Stability against breakup of charges (−2, −1, +2, +2) of masses (10, 1.5, 1, 1)

Four point charges move in continuous three-dimensional space, with H = Σ pᵢ²/2mᵢ + Σᵢ<ⱼ qᵢqⱼ/rᵢⱼ and ħ = 1. Particles 1 to 4 have charges −2, −1, +2, +2 and masses 10, 1.5, 1, 1. E is the bottom of the spectrum, at zero total momentum, with identical particles symmetric in space. Labels such as 13 name groups of particles. Is there a bound state, and by how much?

All bounds are rounded outwards (lower ones down, upper ones up), with T and the required −V rounded up. Percentages come from the printed numbers and, except the first trial function's, are rounded down.

By the HVZ theorem the continuum starts at the lowest breakup into two fragments. A trial energy proves binding only against lower bounds on those. A fragment with no attraction counts as 0, and a pair with attraction −g/r and ν = 1/mᵢ + 1/mⱼ has −g²/(2ν). Triples are bounded below by a verified local energy (Barta) or by their pairs. Upper bounds come from Gaussians or from their own breakups. Rounded outwards:
13, 14: g = 4, ν = 1.1, energy [−7.2728, −7.2727]
23, 24: g = 2, ν = 5/3, energy −1.2
123, 124: [−7.2838, −7.2727], not shown to be below its pair 13
134: [−7.6796, −7.6396], at least 5.0% below its pair 13
234: [−1.2017, −1.2000], not shown to be below its pair 23

The breakups, up to symmetry, are:
fragments | their charges | energy
13 + 24 | 0, +1 | [−8.4728, −8.4727]
134 + 2 | +2, −1 | [−7.6796, −7.6396]
123 + 4 | −1, +2 | [−7.2838, −7.2727]
234 + 1 | +3, −2 | [−1.2017, −1.2000]
12 + 34 | −3, +4 | 0
The lowest is 13 + 24.

A first trial function is exp(−Σ aᵢⱼrᵢⱼ²), with a₁₃ = a₁₄ = 1.6, a₂₃ = a₂₄ = 0.20 and the rest zero. Its kinetic energy is (3/2)Σaν ≈ (3/2)(2 × 1.6 × 1.1 + 2 × 0.20 × 5/3) ≈ 6.28. Each ⟨1/r⟩ is √(8/(πΩ)), where Ω is the pair's resistance in a network of conductances aᵢⱼ: Ω₁₂ = 2.813, Ω₁₃ = Ω₁₄ = 0.5903, Ω₂₃ = Ω₂₄ = 2.778, Ω₃₄ = 1.111. The potential energy is 2 × 0.9514 − 8 × 2.077 − 4 × 0.9574 + 4 × 1.514 ≈ −12.49. The total, about −6.21, is 27% short of −8.4728.

Sums of such Gaussians, symmetrized and with every aᵢⱼ locally optimized as a random search adds terms, under a growing cap on their widths, give in ball arithmetic the upper bounds U. Margins are relative, and rounded down.
Gaussians | U | margin below −8.4728 | seconds
1 | −7.65 | −9.72% | 0.02
3 | −8.61 | 1.61% | 0.08
8 | −8.94 | 5.51% | 0.3
20 | −9.0500 | 6.81% | 0.7
60 | −9.0683 | 7.02% | 1.9
200 | −9.0697 | 7.04% | 11

U first passes −8.4728 with three Gaussians. The system is bound, by at least 0.596. A separate splitting of H into triples gives E ≥ −9.963, so the binding energy is at most 1.50.

In the last trial state (⟨1/r⟩ is rounded so as to raise the energy, and ⟨r⟩ is uncertified):
pairs | qᵢqⱼ | ⟨1/r⟩ | ⟨r⟩ | ⟨r⟩ of the pair alone
12 | +2 | 1.1128 | 1.16 | –
13, 14 | −4 | 2.5869 | 0.668 | 0.413
23, 24 | −2 | 1.1748 | 1.19 | 1.25
34 | +4 | 1.2576 | 1.05 | –
Its potential energy is thus V ≤ −18.138, and its kinetic energy is found to be T ≤ 7.7324/m₁ + 0.97237/m₂ + 3.8242/m₃ + 3.8242/m₄. For other masses the same state, best dilated, gives E ≤ −V²/(4T). That proves binding if it's below each breakup whose fragments don't have opposite charges, since a 1/r tail binds any that do. For example:
change | T | E ≤ | those breakups ≥ | verdict
m₁ × 0.8 | 9.2632 | −8.878 | −8.312 (13 + 24) | bound
m₁ × 1.25 | 8.9153 | −9.225 | −8.608 (13 + 24) | bound
m₂ × 0.8 | 9.2320 | −8.908 | −8.364 (13 + 24) | bound
m₂ × 1.25 | 8.9403 | −9.199 | −8.578 (13 + 24) | bound
m₃ × 0.8 | 10.026 | −8.203 | −8.317 (14 + 23) | undecided
m₃ × 1.25 | 8.3051 | −9.903 | −10.089 (13 + 24) | undecided
m₃ and m₄ × 0.8 | 10.982 | −7.489 | −6.970 (13 + 24) | bound
m₃ and m₄ × 1.25 | 7.5403 | −10.907 | −10.253 (13 + 24) | bound
At the original masses it's enough that −V ≥ 17.533 > √(4 × 9.0699 × 8.4728). The repulsions add up to at most 7.256 and can only raise thresholds, so they could all be 8.3% stronger.

Suppose that only one level of the trial state's symmetry lay below ρ = −8.4728, which isn't proved. With the state's variance of 1.57 and ρ − U ≥ 0.596, Temple's inequality would give E ≥ −9.069794 − 1.57/0.596 ≥ −11.71, no better than −9.963. A further calculation, which weights the residual by the inverse kinetic energy (Lehmann and Goerisch), would give −9.07140. Without the hypothesis, this shows only that some level lies between that value and ρ.